Two-photon Rabi model: sixth level of a sector

A doublet (σz = ±1, σ₊ = σ₋† = |↑⟩⟨↓|) couples to an untruncated oscillator a. In units of a's quantum,
H = a†a + 0.25σz + 0.2(a² + a†²)(σ₊ + σ₋).
Enclose the sixth-lowest eigenvalue E among the states that H connects to |0,↑⟩ (no quanta).

Bounds are rounded outwards (lower ones down, upper ones up). Gaps come from the printed numbers.

a²σ₋ annihilates |0,↑⟩, and a†²σ₋ and a†²σ₊ alternately generate |0,↑⟩, |2,↓⟩, |4,↑⟩, |6,↓⟩, |8,↑⟩, …. In this chain d(n) = ⟨n|H|n⟩ and β(n) = ⟨n−1|H|n⟩², counting sites from 0.
|4j,↑⟩: d(2j) = 4j + 0.25, β(2j) = 0.04(4j)(4j−1).
|4j+2,↓⟩: d(2j+1) = (4j+2) − 0.25 = 4j + 1.75, β(2j+1) = 0.04(4j+2)(4j+1).
Thus d = 0.25, 1.75, 4.25, 5.75, 8.25, 9.75, 12.25, 13.75, … and β = 0, 0.08, 0.48, 1.2, 2.24, 3.6, 5.28, 7.28, ….

For any weight q > 0, a link can lower the energy by at most qψ(n)² + (β/q)ψ(n−1)², by a completed square. So H ≥ diag R, with R(n) = d(n) − q(n) − β(n+1)/q(n+1) and q(0) = 0. For the tail, q(2j) = 0.25(4j) and q(2j+1) = 0.25(4j+2) give
R(2j) = 4j + 0.25 − 0.25(4j) − 0.16(4j+1) = 2.36j + 0.09,
R(2j+1) = 4j + 1.75 − 0.25(4j+2) − 0.16(4j+3) = 2.36j + 0.77.
Beyond site 13, R(n) ≥ R(14) = 16.61 ≥ x = 9.207, so there the pivots of H − x, eliminated inwards by p(n) = d(n) − x − β(n+1)/p(n+1), are at least q(n). From q(14) = 7, rounding down:
p(13): 16.543 − 30.24/7 → 12.223
p(12): 15.043 − 26/12.223 → 12.915
p(11): 12.543 − 22.08/12.915 → 10.833
p(10): 11.043 − 18.48/10.833 → 9.337
p(9): 8.543 − 15.2/9.337 → 6.915
p(8): 7.043 − 12.24/6.915 → 5.272
p(7): 4.543 − 9.6/5.272 → 2.722
p(6): 3.043 − 7.28/2.722 → 0.368
p(5): 0.543 − 5.28/0.368 → −13.805
p(4): −0.957 + 3.6/13.805 → −0.697
p(3): −3.457 + 2.24/0.697 → −0.244
p(2): −4.957 + 1.2/0.244 → −0.039
p(1): −7.457 + 0.48/0.039 → 4.85
p(0): −8.957 − 0.08/4.85 → −8.974
With five negative pivots, Sylvester's law of inertia allows at most five levels below x, so E ≥ 9.207.

Cutting the chain after site 13 can only raise each level (Ritz). At x = 9.209, rounding up:
p(13): 16.541 → 16.541
p(12): 15.041 − 26/16.541 → 13.47
p(11): 12.541 − 22.08/13.47 → 10.902
p(10): 11.041 − 18.48/10.902 → 9.346
p(9): 8.541 − 15.2/9.346 → 6.915
p(8): 7.041 − 12.24/6.915 → 5.271
p(7): 4.541 − 9.6/5.271 → 2.72
p(6): 3.041 − 7.28/2.72 → 0.365
p(5): 0.541 − 5.28/0.365 → −13.924
p(4): −0.959 + 3.6/13.924 → −0.7
p(3): −3.459 + 2.24/0.7 → −0.259
p(2): −4.959 + 1.2/0.259 → −0.325
p(1): −7.459 + 0.48/0.325 → −5.982
p(0): −8.959 + 0.08/5.982 → −8.945
Six are negative, so E < 9.209.

Likewise, with more digits and enough sites to converge, for levels 1 to 7:
level | uncoupled | lower | upper
1 | 0.25 | 0.1940 | 0.1941
2 | 1.75 | 1.6030 | 1.6031
3 | 4.25 | 3.6911 | 3.6912
4 | 5.75 | 5.4929 | 5.4930
5 | 8.25 | 7.1991 | 7.1992
6 | 9.75 | 9.2076 | 9.2077
7 | 12.25 | 10.9250 | 10.9251
Levels 1 and 2 stay at least 1.40 apart.

Levels 5 to 7 have the mean spacing D ≈ 1.86. Each row is a separate certificate, whose pivots keep more digits than the worked ones.
last site kept | lower (pivots) | upper (chain cut there) | gap/D | time
5 | 7.17 (tail) | 11.19 | 2.2 | 4 ms
6 | 7.85 (tail) | 10.09 | 1.2 | 4 ms
8 | 9.10 | 9.32 | 0.12 | 4 ms
11 | 9.2061 | 9.2085 | 0.0013 | 3 ms
13 | 9.207616 | 9.207657 | 2.2e-5 | 6 ms
16 | 9.207643593 | 9.207643639 | 2.5e-8 | 30 ms
(tail): set by the least R further out.

The uncertified eigenvector's largest weights are 33% on |8,↑⟩, 24% on |12,↑⟩ and 24% on |14,↓⟩, with ⟨a†a⟩ ≈ 11.2 and ⟨σz⟩ ≈ 0.324.